# A lower bound for every wave function made of electron pairs in fixed orbitals: 10 electrons in 9 orbitals of NiF₄²⁻

NiF₄²⁻, tetrahedral at the metal. We keep 10 electrons in 9 localized RHF/def2-SVP orbitals, and freeze the other 56. Filled in the mean field: 1 = s(F5), 2 = p(F4), 3 = p(F5), 4 = p′(F5), 5 = p′′(F5). Empty: 6 = dxy(Ni), 7 = outer p(F5), 8 = outer p′(F5), 9 = outer σ(Ni–F5). Outer orbitals lie beyond the valence shells. Only h_pp and the Coulomb and exchange integrals are kept, as no others matter below.

H = Σ h_pq E_pq + ½ Σ (pq|rs) (E_pq E_rs − δ_qr E_ps), where E_pq = a†_p↑ a_q↑ + a†_p↓ a_q↓. It is defined by these rounded integrals, in units of 10 millihartree, with h_pq = h_qp and (pq|rs) = (qp|rs) = (rs|pq). Any others are zero.
h11 = −667, h22 = −240, h33 = −574, h44 = −581, h55 = −581, h66 = −224, h77 = −378, h88 = −378, h99 = −370
(11|11) = 87, (11|22) = 18, (11|33) = 81, (11|44) = 83, (11|55) = 83, (11|66) = 29, (11|77) = 71, (11|88) = 70, (11|99) = 69, (22|22) = 82, (22|33) = 18, (22|44) = 18, (22|55) = 18, (22|66) = 31, (22|77) = 18, (22|88) = 18, (22|99) = 18, (33|33) = 82, (33|44) = 76, (33|55) = 76, (33|66) = 31, (33|77) = 66, (33|88) = 66, (33|99) = 70, (44|44) = 86, (44|55) = 77, (44|66) = 28, (44|77) = 73, (44|88) = 67, (44|99) = 65, (55|55) = 86, (55|66) = 28, (55|77) = 67, (55|88) = 73, (55|99) = 65, (66|66) = 95, (66|77) = 28, (66|88) = 28, (66|99) = 29, (77|77) = 66, (77|88) = 60, (77|99) = 59, (88|88) = 66, (88|99) = 59, (99|99) = 63
(13|13) = 16, (14|14) = 17, (15|15) = 17, (17|17) = 5, (18|18) = 5, (19|19) = 5, (26|26) = 1, (34|34) = 4, (35|35) = 4, (36|36) = 1, (37|37) = 2, (38|38) = 2, (39|39) = 17, (45|45) = 4, (47|47) = 18, (48|48) = 2, (49|49) = 2, (57|57) = 2, (58|58) = 18, (59|59) = 2, (69|69) = 1, (78|78) = 3, (79|79) = 3, (89|89) = 3

Proved bounds are rounded outwards, the gaps between them come from the printed numbers, and a number after “at most” is rounded up. Means, estimates and other approximate numbers below are rounded one at a time, so a list of them can miss its exact total in the last digit, and one that shows as zero may just be small.

Let E be the lowest energy of 10 electrons among states in which each of these orbitals is either empty or doubly occupied (seniority zero). They include perfect pairing, the antisymmetrized geminal power and pair coupled cluster in these orbitals, so a lower bound on E limits the expectation value of H in any of those wave functions.

## Pairs as hard-core bosons

Let b_p = a_p↓ a_p↑ and N_p = b_p†b_p, which is 0 or 1. The b of different orbitals commute, and b_p b_p† = 1 − N_p. On these states
H = Σ_p (2 h_pp + (pp|pp)) N_p + Σ_{p<q} (4 (pp|qq) − 2 K_pq) N_p N_q + Σ_{p<q} K_pq (b_p†b_q + b_q†b_p),
with K_pq = (pq|pq). Count departures from the mean-field state Φ by x_i = 1 − N_i for its filled orbitals and x_a = N_a for its empty ones. Then the first two sums are
D = −2795 + 287 x1 + 110 x2 + 110 x3 + 110 x4 + 110 x5 + 231 x6 + 436 x7 + 432 x8 + 419 x9 + 72 x1x2 + 292 x1x3 + 298 x1x4 + 298 x1x5 − 116 x1x6 − 274 x1x7 − 270 x1x8 − 266 x1x9 + 72 x2x3 + 72 x2x4 + 72 x2x5 − 122 x2x6 − 72 x2x7 − 72 x2x8 − 72 x2x9 + 296 x3x4 + 296 x3x5 − 122 x3x6 − 260 x3x7 − 260 x3x8 − 246 x3x9 + 300 x4x5 − 112 x4x6 − 256 x4x7 − 264 x4x8 − 256 x4x9 − 112 x5x6 − 264 x5x7 − 256 x5x8 − 256 x5x9 + 112 x6x7 + 112 x6x8 + 114 x6x9 + 234 x7x8 + 230 x7x9 + 230 x8x9

## A trial state

Moving a pair from i to a raises D by some Δ. If that were the only excitation, it would have the amplitude −t, with t = K/(Δ/2 + √(Δ²/4 + K²)), and would lower the energy by K t. These are the main ones. Of the 14 excitations with a nonzero K, we keep only the ten with the largest t.

| i → a | K | Δ | t | K t |
| --- | --- | --- | --- | --- |
| 1 → 7 | 5 | 449 | 0.011 | 0.06 |
| 1 → 8 | 5 | 449 | 0.011 | 0.06 |
| 1 → 9 | 5 | 440 | 0.011 | 0.06 |
| 3 → 8 | 2 | 282 | 0.007 | 0.01 |
| 3 → 9 | 17 | 283 | 0.060 | 1.02 |
| 4 → 7 | 18 | 290 | 0.0618 | 1.11 |
| 4 → 8 | 2 | 278 | 0.007 | 0.01 |
| 4 → 9 | 2 | 273 | 0.007 | 0.01 |
| 5 → 8 | 18 | 286 | 0.063 | 1.13 |
| 5 → 9 | 2 | 273 | 0.007 | 0.01 |

Tuning the amplitudes numerically for the lowest energy gives
ψ = exp(−0.01 b7†b1 − 0.01 b8†b1 − 0.01 b9†b1 − 0.01 b8†b3 − 0.06 b9†b3 − 0.06 b7†b4 − 0.01 b8†b4 − 0.01 b9†b4 − 0.06 b8†b5 − 0.01 b9†b5) Φ.
Summing exactly over its 31 configurations gives ⟨x⟩ ≈ (0.000, 0.000, 0.004, 0.004, 0.004, 0.000, 0.004, 0.004, 0.004). D has the mean −2791.67 and the hops −6.68, both rounded up, so E ≤ −2798.35.

## A nearly linear bound on D

The squares will need a positive multiple of each x, so first get rid of most of D's products. They are large, but they are nearly those of the square of the total charge. With y_i = −x_i and y_a = x_a, the sum Σ y is zero, so we may subtract (Σ λ_p y_p)(Σ y). That takes λ_p + λ_q from the coefficient of each y_p y_q, and λ_p from that of x_p, as x² = x. If every y_p y_q had the same coefficient, taking each λ to be half of it would remove them all. In general we tune the λ numerically for the best final bound, together with the bounds on the products that remain. That tuning allows the square of any combination of the b, or of the b†, and not only the simpler squares in the next section. Tuning the λ, with general squares and nothing rounded, reaches a lower bound of about −2798.42 (computed, not proved). With
λ = (151, −71, 143, 147, 147, −5, 117, 117, 113),
D = −2795 + 136 x1 + 181 x2 − 33 x3 − 37 x4 − 37 x5 + 236 x6 + 319 x7 + 315 x8 + 306 x9 − 8 x1x2 − 2 x1x3 + 30 x1x6 − 6 x1x7 − 2 x1x8 − 2 x1x9 − 4 x2x4 − 4 x2x5 − 198 x2x6 − 26 x2x7 − 26 x2x8 − 30 x2x9 + 6 x3x4 + 6 x3x5 + 16 x3x6 + 10 x3x9 + 6 x4x5 + 30 x4x6 + 8 x4x7 + 4 x4x9 + 30 x5x6 + 8 x5x8 + 4 x5x9 + 6 x6x9
Keep each positive product k_ia x_i x_a whose filled and empty orbitals are joined by a hop, and drop the other positive products. Bound each negative one by its own x, using x_p (1 − x_q) ≥ 0:
−8 x1x2 ≥ −8 x1, −2 x1x3 ≥ −2 x1, −6 x1x7 ≥ −6 x1, −2 x1x8 ≥ −2 x1, −2 x1x9 ≥ −2 x1, −4 x2x4 ≥ −4 x2, −4 x2x5 ≥ −4 x2, −198 x2x6 ≥ −198 x2, −26 x2x7 ≥ −26 x2, −26 x2x8 ≥ −26 x2, −30 x2x9 ≥ −30 x2
That leaves
D ≥ −2795 + 116 x1 − 107 x2 − 33 x3 − 37 x4 − 37 x5 + 236 x6 + 319 x7 + 315 x8 + 306 x9 + 16 x3x6 + 10 x3x9 + 8 x4x7 + 4 x4x9 + 8 x5x8 + 4 x5x9

## Squares that vanish to first order

To first order in its amplitudes, a state like ψ is annihilated by B_i = b_i† + Σ_a t_ia b_a† and by B_a = b_a + Σ_i t_ia b_i. Subtract Σ z_p B_p†B_p from H. Subtract the square of b_i†b_a + t_ia too, with the weight k_ia, which uses up a kept product and costs k_ia t_ia². That removes the hop between i and a exactly if t_ia = K_ia/(z_i + z_a + k_ia). The squares of the B also contain z_p x_p + r_p (1 − x_p), where r_p = Σ_q z_q t_pq², which we round up, and the r are what lowers the bound. A hop c between two filled or two empty orbitals becomes a square when |c| (x_p + x_q) is added, so that is taken from the x too. The z should be as large as all this allows. Subtracting μ Σ y trades the filled orbitals' coefficients against the empty ones'. The numerically tuned value μ = 171 leaves room for
z = (237.4, 63.9, 115, 110.1, 110.1, 63.9, 142.8, 138.8, 128.9)
B1 = b1† + (5/380.2) b7† + (5/376.2) b8† + (5/366.3) b9†
B2 = b2† + (1/127.8) b6†
B3 = b3† + (1/194.9) b6† + (2/257.8) b7† + (2/253.8) b8† + (17/253.9) b9†
B4 = b4† + (18/260.9) b7† + (2/248.9) b8† + (2/243) b9†
B5 = b5† + (2/252.9) b7† + (18/256.9) b8† + (2/243) b9†
B6 = b6 + (1/127.8) b2 + (1/194.9) b3
B7 = b7 + (5/380.2) b1 + (2/257.8) b3 + (18/260.9) b4 + (2/252.9) b5
B8 = b8 + (5/376.2) b1 + (2/253.8) b3 + (2/248.9) b4 + (18/256.9) b5
B9 = b9 + (5/366.3) b1 + (17/253.9) b3 + (2/243) b4 + (2/243) b5

The squares' cross terms also change the hops between two filled or two empty orbitals, to c = K_pq − Σ_s z_s t_ps t_qs. The table below adds up their unrounded sizes for each orbital, and rounds up. The c are about
0.00 for 1–2, 15.85 for 1–3, 16.84 for 1–4, 16.84 for 1–5, 0.00 for 2–3, 0.00 for 2–4, 0.00 for 2–5, 3.84 for 3–4, 3.84 for 3–5, 3.84 for 4–5, 0.00 for 6–7, 0.00 for 6–8, 0.96 for 6–9, 2.83 for 7–8, 2.83 for 7–9, 2.83 for 8–9

| orbital | coefficient of x, with μ | z | r | sizes of its leftover hops | what is left |
| --- | --- | --- | --- | --- | --- |
| 1 | 287 | 237.4 | 0.074 | 49.54 | 0.134 |
| 2 | 64 | 63.9 | 0.004 | 0.01 | 0.094 |
| 3 | 138 | 115 | 0.597 | 23.55 | 0.047 |
| 4 | 134 | 110.1 | 0.698 | 24.53 | 0.068 |
| 5 | 134 | 110.1 | 0.7 | 24.53 | 0.07 |
| 6 | 65 | 63.9 | 0.007 | 0.97 | 0.137 |
| 7 | 148 | 142.8 | 0.579 | 5.67 | 0.109 |
| 8 | 144 | 138.8 | 0.597 | 5.66 | 0.137 |
| 9 | 135 | 128.9 | 0.575 | 6.62 | 0.055 |

No leftover is negative. The terms k t² add up to at most 0.124. Hence E ≥ −2795 − 0.074 − 0.004 − 0.597 − 0.698 − 0.7 − 0.007 − 0.579 − 0.597 − 0.575 − 0.124 = −2798.955.

The lower bound is at most 0.61 below the upper bound. Evaluating each nonnegative part in ψ shows where that slack lies.

| part | slack |
| --- | --- |
| the squares for the filled orbitals | 0.06 |
| the squares for the empty orbitals | 0.06 |
| the squares for the leftover hops | 0.46 |
| the squares of the b_i†b_a + t | 0.00 |
| the products that were dropped or bounded | 0.01 |
| the leftover terms in x, and rounding | 0.01 |
| rounding of the total and of the rows above | 0.01 |

## Putting the other hops to work

A hop K between two filled or two empty orbitals was paid for by the plain square of b_p + b_q or its adjoint, which doesn't vanish on ψ. Use the square of B_p + B_q instead. It pays for part of the main hops as well, and should win back up to about K Σ_s (t_ps + t_qs)².

| hop | K | estimated gain |
| --- | --- | --- |
| 1–3 | 16 | 0.12 |
| 1–4 | 17 | 0.13 |
| 1–5 | 17 | 0.13 |
| 3–4 | 4 | 0.05 |
| 3–5 | 4 | 0.05 |
| 4–5 | 4 | 0.05 |
| 6–9 | 1 | 0.01 |
| 7–8 | 3 | 0.04 |
| 7–9 | 3 | 0.04 |
| 8–9 | 3 | 0.04 |

Do this for 1–3, 1–4, 1–5, 3–4, 3–5, 4–5, 7–8, 7–9 and 8–9, and skip any hop whose estimate is under 5% of the largest. So subtract Σ Z_pq B_p†B_q, where the matrix Z has z on its diagonal and these K off it, and is positive definite. The amplitudes must now solve Σ_j Z_ij t_ja + Σ_b t_ib Z_ba + k_ia t_ia = K_ia, and r_p = Σ t_pq Z_qs t_sp. With μ = 172, take
z = (287.7, 64.9, 139.1, 135.2, 135.2, 62.9, 147.2, 143.2, 133.2)
B1 = b1† − 0.0002 b6† + 0.0086 b7† + 0.0087 b8† + 0.0091 b9†
B2 = b2† + 0.0078 b6†
B3 = b3† + 0.0046 b6† + 0.0049 b7† + 0.005 b8† + 0.0595 b9†
B4 = b4† − 0.0001 b6† + 0.0612 b7† + 0.005 b8† + 0.0051 b9†
B5 = b5† − 0.0001 b6† + 0.0049 b7† + 0.0621 b8† + 0.0051 b9†
B6 = b6 − 0.0002 b1 + 0.0078 b2 + 0.0046 b3 − 0.0001 b4 − 0.0001 b5
B7 = b7 + 0.0086 b1 + 0.0049 b3 + 0.0612 b4 + 0.0049 b5
B8 = b8 + 0.0087 b1 + 0.005 b3 + 0.005 b4 + 0.0621 b5
B9 = b9 + 0.0091 b1 + 0.0595 b3 + 0.0051 b4 + 0.0051 b5

The squares' cross terms also change the hops between two filled or two empty orbitals, to c = K_pq − Z_pq − Σ t_ps Z_su t_uq. The table below adds up their unrounded sizes for each orbital, and rounds up. The c are about
0.00 for 1–2, −0.09 for 1–3, −0.09 for 1–4, −0.09 for 1–5, 0.00 for 2–3, 0.00 for 2–4, 0.00 for 2–5, −0.10 for 3–4, −0.10 for 3–5, −0.11 for 4–5, 0.00 for 6–7, 0.00 for 6–8, 0.96 for 6–9, −0.15 for 7–8, −0.15 for 7–9, −0.15 for 8–9

| orbital | coefficient of x, with μ | z | r | sizes of its leftover hops | what is left |
| --- | --- | --- | --- | --- | --- |
| 1 | 288 | 287.7 | 0.035 | 0.28 | 0.055 |
| 2 | 65 | 64.9 | 0.004 | 0.01 | 0.094 |
| 3 | 139 | 139.1 | 0.484 | 0.3 | 0.084 |
| 4 | 135 | 135.2 | 0.563 | 0.31 | 0.053 |
| 5 | 135 | 135.2 | 0.564 | 0.31 | 0.054 |
| 6 | 64 | 62.9 | 0.007 | 0.97 | 0.137 |
| 7 | 147 | 147.2 | 0.56 | 0.3 | 0.06 |
| 8 | 143 | 143.2 | 0.577 | 0.3 | 0.077 |
| 9 | 134 | 133.2 | 0.549 | 1.26 | 0.089 |

No leftover is negative. Rounding the amplitudes leaves hops between filled and empty orbitals whose sizes add up to at most 0.107. The terms k t² add up to at most 0.097. Hence E ≥ −2795 − 0.035 − 0.004 − 0.484 − 0.563 − 0.564 − 0.007 − 0.56 − 0.577 − 0.549 − 0.107 − 0.097 = −2798.547.

The lower bound is at most 0.20 below the upper bound. Evaluating each nonnegative part in ψ shows where that slack lies.

| part | slack |
| --- | --- |
| the squares for the filled orbitals | 0.03 |
| the squares for the empty orbitals | 0.03 |
| the squares for the leftover hops | 0.01 |
| the squares of the b_i†b_a + t | 0.00 |
| the products that were dropped or bounded | 0.01 |
| the leftover terms in x, and rounding | 0.11 |
| rounding of the total and of the rows above | 0.01 |

## Testing a natural-orbital functional

Piris's functional PNOF7 prescribes the means of x_p x_q and b_p†b_q directly, without a wave function. Pair the orbitals as 3–9, 4–7 and 5–8, and let φ_p = √(⟨x_p⟩(1 − ⟨x_p⟩)). The two orbitals of a pair are excited together, with ⟨b_i†b_a⟩ = −φ_i. Orbitals of different pairs are excited independently, and yet have ⟨b_p†b_q⟩ = −φ_p φ_q. With ⟨x⟩ = 0.004, 0.004 and 0.005 for the pairs, which is near its minimum, and 0 for any other orbital, its energy is about −2798.52. That is above the proved bound, so this test doesn't rule these means out. We paired only orbitals whose t in the first table is over 0.05, and more pairs could lower that energy.

## Result

So, rounding outwards, −2798.55 ≤ E ≤ −2798.35 is proved for this Hamiltonian. The window is 0.20 wide (about 2.0 millihartree), against the 3.35 by which the upper bound lies below the mean-field determinant. Diagonalizing in floating point gives E ≈ −2798.41, which isn't part of the proof.

# The same method for 10 electrons in 8 orbitals of morpholine

Morpholine (C₄H₉NO, SMILES C1COCCN1, with its heavy atoms numbered from the left). Bond lengths in Å: C4–C5 1.53; C5–H13, C5–H14 1.09. We keep 10 electrons in 8 localized RHF/6-31G orbitals, and freeze the other 38. Filled in the mean field: 1 = sp(O), 2 = σ(C4–C5), 3 = σ(C5–H14), 4 = σ(C5–H13), 5 = sp(N). Empty: 6 = σ*(C4–C5), 7 = σ*(C5–H13), 8 = σ*(C5–H14). Only h_pp and the Coulomb and exchange integrals are kept, as no others matter below.

H = Σ h_pq E_pq + ½ Σ (pq|rs) (E_pq E_rs − δ_qr E_ps), where E_pq = a†_p↑ a_q↑ + a†_p↓ a_q↓. It is defined by these rounded integrals, in millihartree, with h_pq = h_qp and (pq|rs) = (qp|rs) = (rs|pq). Any others are zero.
h11 = −3166, h22 = −4026, h33 = −3814, h44 = −3871, h55 = −3057, h66 = −3136, h77 = −3002, h88 = −2962
(11|11) = 893, (11|22) = 254, (11|33) = 162, (11|44) = 190, (11|55) = 155, (11|66) = 260, (11|77) = 186, (11|88) = 167, (22|22) = 695, (22|33) = 405, (22|44) = 406, (22|55) = 251, (22|66) = 624, (22|77) = 411, (22|88) = 411, (33|33) = 687, (33|44) = 409, (33|55) = 266, (33|66) = 413, (33|77) = 418, (33|88) = 637, (44|44) = 687, (44|55) = 270, (44|66) = 413, (44|77) = 635, (44|88) = 419, (55|55) = 718, (55|66) = 261, (55|77) = 269, (55|88) = 265, (66|66) = 609, (66|77) = 419, (66|88) = 420, (77|77) = 636, (77|88) = 427, (88|88) = 640
(12|12) = 1, (16|16) = 4, (23|23) = 17, (24|24) = 17, (25|25) = 2, (26|26) = 153, (27|27) = 18, (28|28) = 19, (34|34) = 18, (35|35) = 1, (36|36) = 21, (37|37) = 21, (38|38) = 159, (45|45) = 1, (46|46) = 20, (47|47) = 159, (48|48) = 21, (56|56) = 9, (57|57) = 3, (58|58) = 2, (67|67) = 22, (68|68) = 22, (78|78) = 21

Let E be the lowest energy of 10 electrons among states in which each of these orbitals is either empty or doubly occupied (seniority zero).

## Pairs as hard-core bosons

On these states
H = Σ_p (2 h_pp + (pp|pp)) N_p + Σ_{p<q} (4 (pp|qq) − 2 K_pq) N_p N_q + Σ_{p<q} K_pq (b_p†b_q + b_q†b_p),
with K_pq = (pq|pq). Count departures from the mean-field state Φ by x_i = 1 − N_i for its filled orbitals and x_a = N_a for its empty ones. Then the first two sums are
D = −21230 + 2397 x1 + 2167 x2 + 2045 x3 + 2027 x4 + 1636 x5 + 1807 x6 + 1906 x7 + 1910 x8 + 1014 x1x2 + 648 x1x3 + 760 x1x4 + 620 x1x5 − 1032 x1x6 − 744 x1x7 − 668 x1x8 + 1586 x2x3 + 1590 x2x4 + 1000 x2x5 − 2190 x2x6 − 1608 x2x7 − 1606 x2x8 + 1600 x3x4 + 1062 x3x5 − 1610 x3x6 − 1630 x3x7 − 2230 x3x8 + 1078 x4x5 − 1612 x4x6 − 2222 x4x7 − 1634 x4x8 − 1026 x5x6 − 1070 x5x7 − 1056 x5x8 + 1632 x6x7 + 1636 x6x8 + 1666 x7x8

## A trial state

Of the 13 excitations with a nonzero K, we keep only the ten with the largest t.

| i → a | K | Δ | t | K t |
| --- | --- | --- | --- | --- |
| 2 → 6 | 153 | 1784 | 0.085 | 13.0 |
| 2 → 7 | 18 | 2465 | 0.007 | 0.1 |
| 2 → 8 | 19 | 2471 | 0.0077 | 0.1 |
| 3 → 6 | 21 | 2242 | 0.009 | 0.2 |
| 3 → 7 | 21 | 2321 | 0.009 | 0.2 |
| 3 → 8 | 159 | 1725 | 0.091 | 14.5 |
| 4 → 6 | 20 | 2222 | 0.009 | 0.2 |
| 4 → 7 | 159 | 1711 | 0.09214 | 14.7 |
| 4 → 8 | 21 | 2303 | 0.009 | 0.2 |
| 5 → 6 | 9 | 2417 | 0.004 | 0.0 |

Tuning the amplitudes numerically for the lowest energy gives
ψ = exp(−0.08 b6†b2 − 0.01 b7†b2 − 0.01 b8†b2 − 0.01 b6†b3 − 0.01 b7†b3 − 0.09 b8†b3 − 0.01 b6†b4 − 0.09 b7†b4 − 0.01 b8†b4) Φ.
Summing exactly over its 20 configurations gives ⟨x⟩ ≈ (0.000, 0.007, 0.008, 0.008, 0.000, 0.007, 0.008, 0.008). D has the mean −21189.66 and the hops −83.05, both rounded up, so E ≤ −21272.7.

## A nearly linear bound on D

With y_i = −x_i and y_a = x_a, the sum Σ y is zero, so we may subtract (Σ λ_p y_p)(Σ y). Tuning the λ, with general squares and nothing rounded, reaches a lower bound of about −21273.3 (computed, not proved). With
λ = (−45, 783, 803, 805, 243, 807, 827, 829),
D = −21230 + 2442 x1 + 1384 x2 + 1242 x3 + 1222 x4 + 1393 x5 + 1000 x6 + 1079 x7 + 1081 x8 + 276 x1x2 − 110 x1x3 + 422 x1x5 − 270 x1x6 + 38 x1x7 + 116 x1x8 + 2 x2x4 − 26 x2x5 − 600 x2x6 + 2 x2x7 + 6 x2x8 − 8 x3x4 + 16 x3x5 − 598 x3x8 + 30 x4x5 − 590 x4x7 + 24 x5x6 + 16 x5x8 − 2 x6x7 + 10 x7x8
Keep each positive product k_ia x_i x_a whose filled and empty orbitals are joined by a hop, and drop the other positive products. Bound each negative one by its own x, using x_p (1 − x_q) ≥ 0:
−110 x1x3 ≥ −110 x1, −270 x1x6 ≥ −270 x1, −26 x2x5 ≥ −26 x5, −600 x2x6 ≥ −600 x2, −8 x3x4 ≥ −8 x3, −598 x3x8 ≥ −445 x3 − 153 x8, −590 x4x7 ≥ −439 x4 − 151 x7, −2 x6x7 ≥ −2 x6
That leaves
D ≥ −21230 + 2062 x1 + 784 x2 + 789 x3 + 783 x4 + 1367 x5 + 998 x6 + 928 x7 + 928 x8 + 2 x2x7 + 6 x2x8 + 24 x5x6 + 16 x5x8

## Squares that vanish to first order

Subtract Σ z_p B_p†B_p from H. Subtract the square of b_i†b_a + t_ia too, with the weight k_ia, which uses up a kept product and costs k_ia t_ia². That removes the hop between i and a exactly if t_ia = K_ia/(z_i + z_a + k_ia). The numerically tuned value μ = 69 leaves room for
z = (2129, 827, 833, 827, 1432, 895, 827, 827)
B1 = b1† + (4/3024) b6†
B2 = b2† + (153/1722) b6† + (18/1656) b7† + (19/1660) b8†
B3 = b3† + (21/1728) b6† + (21/1660) b7† + (159/1660) b8†
B4 = b4† + (20/1722) b6† + (159/1654) b7† + (21/1654) b8†
B5 = b5† + (9/2351) b6† + (3/2259) b7† + (2/2275) b8†
B6 = b6 + (4/3024) b1 + (153/1722) b2 + (21/1728) b3 + (20/1722) b4 + (9/2351) b5
B7 = b7 + (18/1656) b2 + (21/1660) b3 + (159/1654) b4 + (3/2259) b5
B8 = b8 + (19/1660) b2 + (159/1660) b3 + (21/1654) b4 + (2/2275) b5

The squares' cross terms also change the hops between two filled or two empty orbitals, to c = K_pq − Σ_s z_s t_ps t_qs. The table below adds up their unrounded sizes for each orbital, and rounds up. The c are about
0.9 for 1–2, 0.0 for 1–3, 0.0 for 1–4, 0.0 for 1–5, 15.0 for 2–3, 15.1 for 2–4, 1.7 for 2–5, 15.9 for 3–4, 0.9 for 3–5, 0.8 for 4–5, 20.1 for 6–7, 20.1 for 6–8, 18.9 for 7–8

| orbital | coefficient of x, with μ | z | r | sizes of its leftover hops | what is left |
| --- | --- | --- | --- | --- | --- |
| 1 | 2131 | 2129 | 0.01 | 1 | 1.01 |
| 2 | 853 | 827 | 7.28 | 32.7 | 0.58 |
| 3 | 858 | 833 | 7.86 | 31.8 | 1.06 |
| 4 | 852 | 827 | 7.9 | 31.9 | 1 |
| 5 | 1436 | 1432 | 0.02 | 3.5 | 0.52 |
| 6 | 929 | 895 | 6.79 | 40.3 | 0.49 |
| 7 | 859 | 827 | 7.88 | 39.1 | 0.78 |
| 8 | 859 | 827 | 7.89 | 39 | 0.89 |

No leftover is negative. The terms k t² add up to at most 0.01. Hence E ≥ −21230 − 0.01 − 7.28 − 7.86 − 7.9 − 0.02 − 6.79 − 7.88 − 7.89 − 0.01 = −21275.64.

The lower bound is at most 3.0 below the upper bound.

| part | slack |
| --- | --- |
| the squares for the filled orbitals | 0.2 |
| the squares for the empty orbitals | 0.2 |
| the squares for the leftover hops | 2.0 |
| the squares of the b_i†b_a + t | 0.0 |
| the products that were dropped or bounded | 0.4 |
| the leftover terms in x, and rounding | 0.1 |
| rounding of the total and of the rows above | 0.1 |

## Putting the other hops to work

A hop K between two filled or two empty orbitals was paid for by the plain square of b_p + b_q or its adjoint, which doesn't vanish on ψ. Use the square of B_p + B_q instead.

| hop | K | estimated gain |
| --- | --- | --- |
| 1–2 | 1 | 0.0 |
| 2–3 | 17 | 0.4 |
| 2–4 | 17 | 0.4 |
| 2–5 | 2 | 0.0 |
| 3–4 | 18 | 0.4 |
| 3–5 | 1 | 0.0 |
| 4–5 | 1 | 0.0 |
| 6–7 | 22 | 0.5 |
| 6–8 | 22 | 0.5 |
| 7–8 | 21 | 0.5 |

Do this for 2–3, 2–4, 3–4, 6–7, 6–8 and 7–8, and skip any hop whose estimate is under 5% of the largest. So subtract Σ Z_pq B_p†B_q, where the matrix Z has z on its diagonal and these K off it, and is positive definite. The amplitudes must now solve Σ_j Z_ij t_ja + Σ_b t_ib Z_ba + k_ia t_ia = K_ia, and r_p = Σ t_pq Z_qs t_sp. With μ = 72, take
z = (2132, 856, 863, 857, 1435, 928, 859, 859)
B1 = b1† + 0.0013 b6†
B2 = b2† + 0.0854 b6† + 0.0083 b7† + 0.0088 b8†
B3 = b3† + 0.0096 b6† + 0.0099 b7† + 0.0919 b8†
B4 = b4† + 0.009 b6† + 0.0922 b7† + 0.0099 b8†
B5 = b5† + 0.0038 b6† + 0.0013 b7† + 0.0008 b8†
B6 = b6 + 0.0013 b1 + 0.0854 b2 + 0.0096 b3 + 0.009 b4 + 0.0038 b5
B7 = b7 + 0.0083 b2 + 0.0099 b3 + 0.0922 b4 + 0.0013 b5
B8 = b8 + 0.0088 b2 + 0.0919 b3 + 0.0099 b4 + 0.0008 b5

The squares' cross terms also change the hops between two filled or two empty orbitals, to c = K_pq − Z_pq − Σ t_ps Z_su t_uq. The table below adds up their unrounded sizes for each orbital, and rounds up. The c are about
0.9 for 1–2, 0.0 for 1–3, 0.0 for 1–4, 0.0 for 1–5, −1.7 for 2–3, −1.7 for 2–4, 1.7 for 2–5, −1.9 for 3–4, 0.9 for 3–5, 0.8 for 4–5, −1.6 for 6–7, −1.7 for 6–8, −1.8 for 7–8

| orbital | coefficient of x, with μ | z | r | sizes of its leftover hops | what is left |
| --- | --- | --- | --- | --- | --- |
| 1 | 2134 | 2132 | 0.01 | 1 | 1.01 |
| 2 | 856 | 856 | 6.97 | 6 | 0.97 |
| 3 | 861 | 863 | 7.51 | 4.6 | 0.91 |
| 4 | 855 | 857 | 7.55 | 4.4 | 1.15 |
| 5 | 1439 | 1435 | 0.02 | 3.5 | 0.52 |
| 6 | 926 | 928 | 6.48 | 3.3 | 1.18 |
| 7 | 856 | 859 | 7.5 | 3.4 | 1.1 |
| 8 | 856 | 859 | 7.51 | 3.5 | 1.01 |

No leftover is negative. Rounding the amplitudes leaves hops between filled and empty orbitals whose sizes add up to at most 0.75. The terms k t² add up to at most 0.01. Hence E ≥ −21230 − 0.01 − 6.97 − 7.51 − 7.55 − 0.02 − 6.48 − 7.5 − 7.51 − 0.75 − 0.01 = −21274.31.

The lower bound is at most 1.7 below the upper bound.

| part | slack |
| --- | --- |
| the squares for the filled orbitals | 0.1 |
| the squares for the empty orbitals | 0.1 |
| the squares for the leftover hops | 0.2 |
| the squares of the b_i†b_a + t | 0.0 |
| the products that were dropped or bounded | 0.4 |
| the leftover terms in x, and rounding | 0.9 |

## Testing a natural-orbital functional

Piris's functional PNOF7 prescribes the means of x_p x_q and b_p†b_q directly, without a wave function. Pair the orbitals as 2–6, 3–8 and 4–7, and let φ_p = √(⟨x_p⟩(1 − ⟨x_p⟩)). With ⟨x⟩ = 0.009, 0.01 and 0.01 for the pairs, which is near its minimum, and 0 for any other orbital, its energy is about −21276.3. That is below the bound, so no paired state has these means, and some part of the proof must be negative for them.

| part | value for PNOF7 |
| --- | --- |
| the squares for the filled orbitals | −1.5 |
| the squares for the empty orbitals | −1.9 |
| the squares for the leftover hops | 0.4 |
| the squares of the b_i†b_a + t | 0.0 |
| the products that were dropped or bounded | 0.1 |
| the leftover terms in x, and rounding | 0.9 |

## Result

So, rounding outwards, −21274.4 ≤ E ≤ −21272.7 is proved for this Hamiltonian. The window is 1.7 millihartree wide, against the 42.7 by which the upper bound lies below the mean-field determinant. Diagonalizing in floating point gives E ≈ −21272.9, which isn't part of the proof.